Delsarte–Yudin and Cohn–Woo three-point bounds for 59 particles on the sphere S⁴ with the long-range repulsion −r^(3/2)

N = 59 classical particles lie on the unit sphere in ℝ⁵, and r is the chord between two. The energy E sums −r^(3/2) over all 1711 pairs, and E₀ is its minimum.

Bounds are rounded outwards (lower ones down, upper ones up). The percentages that pairs and triples leave or close come from the printed bounds, and shares of the slack are rounded so that they add up.

With t = x·y = 1 − r²/2, a pair has f(t) = −(2 − 2t)^(3/4). The zonal polynomials of S⁴ are P₁ = t, P₂ = (5t² − 1)/4, P₃ = (7t³ − 3t)/4, P₄ = (21t⁴ − 14t² + 1)/8, P₅ = (33t⁵ − 30t³ + 5t)/8, P₆ = (429t⁶ − 495t⁴ + 135t² − 5)/64, … By the addition theorem, each structure factor S_k = 1 + (2/59) Σ_pairs P_k(t) is a sum of squares. For h = Σ c_k P_k,
E = 1740.5 c₀ − 29.5 h(1) + Σ_pairs (f − h) + 29.5 Σ_(k≥1) c_k S_k,
so E₀ ≥ 1740.5 c₀ − 29.5 h(1) if h ≤ f and c₁, c₂, … ≥ 0.

Where should h touch f? The uniform moments are ⟨t^j⟩ = 0, 1/5, 0, 3/35, 0, 1/21, 0, … If S₁ to S_m vanished, a particle's 58 partners would have Σ t^j = 59⟨t^j⟩ − 1 = −1, 54/5, −1, 142/35, −1, 38/21, −1, … up to j = m. Rule m, the Gauss or Radau quadrature for these sums, puts w partners at each root t of a polynomial. As f's derivatives are nonnegative, its Hermite interpolant there is an h ≤ f. Each has c_k ≥ 0, and proves E₀ ≥ 29.5 Σ w f. The last column is the rule's own 1 + Σ w P_(m+1)(t), which no real configuration can make negative. All entries are calculated from the unrounded t and w.
m | polynomial | t (w) | f(t) | lower bound | S_(m+1)
1 | 58t + 1 | −0.017 (58) | −1.703 | −2914.7 | −13
2 | (t + 1)(285t − 49) | −1 (9.36), 0.172 (48.64) | −2.828, −1.460 | −2875.9 | −14
3 | 265t² + 20t − 49 | −0.469 (27.62), 0.394 (30.38) | −2.245, −1.155 | −2864.26 | −5.2
4 | (t + 1)(343t² − 58t − 49) | −1 (2.61), −0.303 (31.65), 0.472 (23.73) | −2.828, −2.051, −1.042 | −2862.584 | −4.7
5 | 273t³ + 70t² − 97t − 10 | −0.693 (11.2), −0.099 (28.85), 0.535 (17.95) | −2.496, −1.805, −0.9466 | −2861.977 | −0.99
6 | (t + 1)(609t³ + 77t² − 203t − 11) | −1 (0.62), −0.618 (13.21), −0.054 (27.2), 0.545 (16.96) | −2.828, −2.413, −1.749, −0.9311 | −2861.9266 | 1.8
At m = 7, 189t⁴ + 420t³ + 14t² − 140t − 11 has a root outside (−1, 1). Rule 6 has S₈ = 4.8, S₉ = −1.1, S₁₀ = −0.31, S₁₁ = 0.97, S₁₂ = 1.8. Imposing S_k ≥ 0 up to k = 22 gives −2861.9179.

For an explicit h of degree 5, round the nodes to −0.7, −0.7, −0.1, −0.1, 0.5, 0.5 (doubled where h is tangent). Calculated unrounded and shown to 6 decimals, f's divided differences are
order 0: −2.503855, −2.503855, −1.806413, −1.806413, −1, −1
order 1: 1.104642, 1.162404, 1.231645, 1.344021, 1.5
order 2: 0.09627, 0.115402, 0.187294, 0.259964
order 3: 0.031888, 0.05991, 0.121118
order 4: 0.023351, 0.051007
order 5: 0.023046
h = −2.503855 + 1.104642(t + 0.7) + 0.09627(t + 0.7)² + 0.031888(t + 0.7)²(t + 0.1) + 0.023351(t + 0.7)²(t + 0.1)² + 0.023046(t + 0.7)²(t + 0.1)²(t − 0.5)
= −1.681813 + 1.260946t + 0.155909t² + 0.068789t³ + 0.048702t⁴ + 0.023046t⁵
= −1.646457 + 1.295915 P₁ + 0.150701 P₂ + 0.05128 P₃ + 0.018553 P₄ + 0.005587 P₅.
Here f − h = (t + 0.7)²(t + 0.1)²(t − 0.5)² f⁽⁶⁾(ξ)/720 ≥ 0, h(1) = −0.124421 and E₀ ≥ −2861.99.

Could real particles follow rule 6? Call its shells A, B, C, D. The polynomials ℓ_a = Σ ℓ_ak P_k that are 1 on shell a and 0 on the others are −0.0129 − 0.1706 P₁ − 0.1812 P₂ − 1.0235 P₃, 0.2887 − 0.3688 P₁ + 1.6205 P₂ + 2.2779 P₃, 0.3831 − 0.5129 P₁ − 2.6809 P₂ − 1.7849 P₃, 0.3411 + 1.0523 P₁ + 1.2416 P₂ + 0.5305 P₃. Sums of their products would be uniform averages, so a pair in shell c, at t, would carry 59 Σ ℓ_ak ℓ_bk P_k(t)/n_k − ℓ_a(1)δ_bc − ℓ_b(1)δ_ac triangles with the other sides a and b, where n_k = 1, 5, 14, 30 counts harmonics. The table uses the unrounded t and ℓ, and takes each triangle on one of its sides.
ab on c | Gram determinant | count
AA on A | −4 | 0.521
AB on A | −2.619 | −1.433
AC on A | −1.11 | 1.725
AD on A | −0.207 | −1.188
BB on A | −1.529 | 4.174
BC on A | −0.451 | −6.019
BD on A | −0.005 | 16.492
CC on A | −0.011 | 29.58
CD on A | −0.242 | 1.915
DD on A | −1.19 | −0.257
BB on B | −0.62 | −0.68
BC on B | 0.192 | 5.169
BD on B | 0.355 | 7.527
CC on B | 0.608 | 13.957
CD on B | 0.353 | 8.359
DD on B | −0.345 | 0.296
CC on C | 0.991 | 10.472
CD on C | 0.7 | 8.269
DD on C | 0.37 | 4.588
DD on D | 0.432 | 8.384
The count is negative for AB on A, AD on A, BC on A, DD on A and BB on B. The count is positive, although a negative determinant forbids the triangle, for AA on A, AC on A, BB on A, BD on A, CC on A, CD on A and DD on B.

For three distinct particles x, y, z let u = x·y, v = x·z, p = y·z − uv and q = (1 − u²)(1 − v²). The zonal polynomials of the azimuths about x become Q₀ = 1, Q₁ = p, Q₂ = (4p² − q)/3, Q₃ = 2p³ − pq, Q₄ = (16p⁴ − 12p²q + q²)/5, Q₅ = (16p⁵ − 16p³q + 3pq²)/3, … Averaged over triples, M_k[i, j] = 57⟨u^i v^j Q_k⟩ + ⟨u^(i+j) (1 − u²)^k⟩ is positive semidefinite, by the same addition theorem, and the Gram determinant requires q ≥ p². A semidefinite program adds this up to total degree D, and interval arithmetic verifies its bound.
D | moments | nearest shells t (w) with w > 0.06, uncertified | lower bound | seconds
12 | 101 | …, −0.79 (0.9), −0.67 (8.5), −0.36 (8.2), −0.01 (23.4), 0.55 (16.5) | −2861.9178 | 1.2
14 | 146 | …, −0.34 (7.9), −0.03 (21.2), 0.11 (2.3), 0.55 (16), 0.6 (0.5) | −2861.9140 | 3.4
16 | 203 | …, −0.21 (8.7), 0.02 (18.4), 0.38 (0.5), 0.55 (15.8), 0.62 (0.1) | −2861.9086 | 8.0
At D = 16 the partners aren't all resolved into sharp shells. Each t is a group's mean, and the rms spread about the means is 0.02.

The best of 759 numerical descents has, numerically, 28 kinds of site, with t from −0.979 to 0.664. Its verified energy gives −2861.9086 ≤ E₀ ≤ −2861.8654. Random positions average −2815.67, so the correlation energy (the amount that the upper bound saves) is 46.20. Pairs alone leave 0.11% of the correlation energy. Triples close 0.2% of that at D = 12, 7.4% at D = 14 and 17.7% at D = 16, leaving 0.094%.

At D = 16 the gain over pairs (uncertified) falls to 28% without M₁, 46% without M₂, 40% without M₃, 87% without M₄ and 93% without M₅. It stays above 95% without any one of q ≥ p² and M₀. These tests don't cover the other constraints. S₁ to S₁₀ are 0, 0, 0, 0, 0, 0.034, 2.5, 2.8, 0.49, 0 in the relaxed optimum (where 0 means under 10⁻⁴) and 2.8×10⁻¹⁰, 2.3×10⁻⁵, 0.00057, 0.0030, 0.025, 0.23, 2.6, 2.2, 0.35, 0.54 in the trial. On the trial, the certificate's slack comes from penalized triangles (31%), M₂ (20%), M₃ (18%), M₄ (15%), the S_k (6%) and smaller terms (10%). No pair's slack can exceed the gap, so interval bounds on it show that a ground state has every r ≥ 0.03.